A sum of squares for a Heisenberg magnet on a graph of five sites and six bonds

Site i has spin sᵢ and spin vector Sᵢ (ħ = 1). Enclose the lowest eigenvalue E₀ of
  (a) H = 2S₁·S₂ + 2S₁·S₃ + S₂·S₃ + 2S₂·S₄ + 2S₃·S₄ + 2S₃·S₅, with all spins 1/2
  (b) H = 2S₁·S₂ + 3S₁·S₃ + S₂·S₃ + 2S₂·S₄ + 3S₃·S₄ + 2S₃·S₅, with all spins 1/2

Bounds are rounded outwards (lower ones down, upper ones up). Percentages come from the rounded numbers as printed.

(a) The aim is to write the energy as a constant plus squares A†A, whose means cannot be negative. Write [i j] for 4Sᵢ·Sⱼ. For spins ½, [i j]² = 3 − 2[i j] and [i j][j k] + [j k][i j] = 2[i k]. H is unchanged by the site permutation (1 4). Average the ground state over the group that this generates, and write ≃ between operators that then have equal means. Let K = 4H ≃ 4[1 2] + 4[1 3] + [2 3] + 2[3 5], and take
  A₁ = 8 + 2[1 3] + [2 3] + 2[3 4] + 2[3 5]
    A₁² = 103 + 24[1 3] + 14[2 3] + 24[3 4] + 24[3 5] + 4[1 2] + 8[1 4] + 8[1 5] + 4[2 4] + 4[2 5] + 8[4 5] ≃ 103 + 48[1 3] + 14[2 3] + 24[3 5] + 8[1 2] + 8[1 4] + 16[1 5] + 4[2 5]
  A₂ = 7 + 2[1 2] + 3[1 4] + [1 5] + 3[2 4] − 2[4 5]
    A₂² = 130 + 38[1 2] + 32[1 4] + 36[2 4] − 30[4 5] − 8[2 5] − 8[1 2][4 5] + 6[1 5][2 4] ≃ 130 + 74[1 2] + 32[1 4] − 30[1 5] − 8[2 5] − 2[1 2][4 5]
Let W = 15A₁² + 8A₂², and compare it with the energy term by term:
operator | coefficient in W | in 180K
[1 2] | 15·8 + 8·74 = 712 | 720
[1 3] | 15·48 = 720 | 720
[2 3] | 15·14 = 210 | 180
[3 5] | 15·24 = 360 | 360
[1 4] | 15·8 + 8·32 = 376 | 0
[1 5] | 15·16 + 8·(−30) = 0 | 0
[2 5] | 15·4 + 8·(−8) = −4 | 0
[1 2][4 5] | 8·(−2) = −16 | 0
1 | 15·103 + 8·130 = 2585 | 0
So 180K ≃ W − 2585 + 8[1 2] − 30[2 3] − 376[1 4] + 4[2 5] + 16[1 2][4 5]. As ⟨W⟩ ≥ 0 and each bracket is −3 or 1, 4E₀ ≥ (−2585 − 24 − 30 − 376 − 12 − 48)/180 = −205/12 ≥ −17.0834.

For an upper bound, take 2a + 2b − c, where a = (1,2)(3,5), b = (1,3)(2,4), c = (1,4)(2,5) are products of singlets (↑↓ − ↓↑)/√2, with the free spin up. Between two of them, Sᵢ·Sⱼ is −3/4 or 3/4 times the overlap if their bonds link i to j in an odd or even number of steps, and otherwise 0. So
  ⟨a|H|a⟩ = (3/4)(−2 − 2) = −3
  ⟨a|b⟩ = 1/4, ⟨a|H|b⟩ = (3/16)(−2 − 2 + 1 − 2 − 2 − 2) = −27/16
  ⟨a|c⟩ = 1/4, ⟨a|H|c⟩ = (3/16)(−2 − 2 + 1 + 2 + 2 − 2) = −3/16
  ⟨b|H|b⟩ = (3/4)(−2 − 2) = −3
  ⟨b|c⟩ = 1/4, ⟨b|H|c⟩ = (3/16)(2 − 2 − 1 − 2 + 2 + 2) = 3/16
  ⟨c|H|c⟩ = (3/4)(0) = 0
and ⟨H⟩ = [4·(−3) + 8·(−27/16) − 4·(−3/16) + 4·(−3) − 4·(3/16)]/[4 + 8·(1/4) − 4·(1/4) + 4 − 4·(1/4) + 1] = −25/6 ≤ −4.1666.

Hence −4.2709 ≤ E₀ ≤ −4.1666, a gap of 2.5% of the trial energy's depth below the spectrum's mean (at 0). Numerically (uncertified) E₀ ≈ −4.1885, so the lower bound has 79% of the slack.

(b) Average as before. Let K = 4H ≃ 4[1 2] + 6[1 3] + [2 3] + 2[3 5], and take
  A₁ = 5 + [1 3] + [3 4] + [3 5]
    A₁² = 34 + 8[1 3] + 8[3 4] + 8[3 5] + 2[1 4] + 2[1 5] + 2[4 5] ≃ 34 + 16[1 3] + 8[3 5] + 2[1 4] + 4[1 5]
  A₂ = 6 + 2[1 3] + 4[2 3] + 2[3 4] + [3 5]
    A₂² = 111 + 16[1 3] + 16[2 3] + 16[3 4] + 10[3 5] + 16[1 2] + 8[1 4] + 4[1 5] + 16[2 4] + 8[2 5] + 4[4 5] ≃ 111 + 32[1 3] + 16[2 3] + 10[3 5] + 32[1 2] + 8[1 4] + 8[1 5] + 8[2 5]
  A₃ = 2[1 5] + 2[2 5] + [3 5] + 2[4 5]
    A₃² = 39 − 8[1 5] + 8[1 2] + 4[1 3] + 8[1 4] − 8[2 5] + 4[2 3] + 8[2 4] − 2[3 5] + 4[3 4] − 8[4 5] ≃ 39 − 16[1 5] + 16[1 2] + 8[1 3] + 8[1 4] − 8[2 5] + 4[2 3] − 2[3 5]
Let W = 2A₁² + A₂² + A₃²:
operator | in W | in 12K
[1 2] | 32 + 16 = 48 | 48
[1 3] | 2·16 + 32 + 8 = 72 | 72
[2 3] | 16 + 4 = 20 | 12
[3 5] | 2·8 + 10 − 2 = 24 | 24
[1 4] | 2·2 + 8 + 8 = 20 | 0
[1 5] | 2·4 + 8 − 16 = 0 | 0
[2 5] | 8 − 8 = 0 | 0
1 | 2·34 + 111 + 39 = 218 | 0
So 12K ≃ W − 218 − 8[2 3] − 20[1 4]. Thus 4E₀ ≥ (−218 − 8 − 20)/12 = −41/2 = −20.5.

For an upper bound, take 2a + 2b + c − d, where a = (1,2)(3,4), b = (1,3)(2,4), c = (1,2)(3,5), d = (2,4)(3,5). So
  ⟨a|H|a⟩ = (3/4)(−2 − 3) = −15/4
  ⟨a|b⟩ = 1/2, ⟨a|H|b⟩ = (3/8)(−2 − 3 + 1 − 2 − 3) = −27/8
  ⟨a|c⟩ = 1/2, ⟨a|H|c⟩ = (3/8)(−2 − 3 − 2) = −21/8
  ⟨a|d⟩ = −1/4, ⟨a|H|d⟩ = (−3/16)(−2 − 3 + 1 − 2 − 3 − 2) = 33/16
  ⟨b|H|b⟩ = (3/4)(−3 − 2) = −15/4
  ⟨b|c⟩ = 1/4, ⟨b|H|c⟩ = (3/16)(−2 − 3 + 1 − 2 − 3 − 2) = −33/16
  ⟨b|d⟩ = −1/2, ⟨b|H|d⟩ = (−3/8)(−3 − 2 − 2) = 21/8
  ⟨c|H|c⟩ = (3/4)(−2 − 2) = −3
  ⟨c|d⟩ = −1/2, ⟨c|H|d⟩ = (−3/8)(−2 − 2 − 2) = 9/4
  ⟨d|H|d⟩ = (3/4)(−2 − 2) = −3
and ⟨H⟩ = [4·(−15/4) + 8·(−27/8) + 4·(−21/8) − 4·(33/16) + 4·(−15/4) + 4·(−33/16) − 4·(21/8) − 3 − 2·(9/4) − 3]/[4 + 8·(1/2) + 4·(1/2) − 4·(−1/4) + 4 + 4·(1/4) − 4·(−1/2) + 1 − 2·(−1/2) + 1] = −5.

Hence −5.125 ≤ E₀ ≤ −5, a gap of 2.5% of the trial energy's depth below the spectrum's mean (at 0). Numerically E₀ ≈ −5.0279, so the lower bound has 78% of the slack.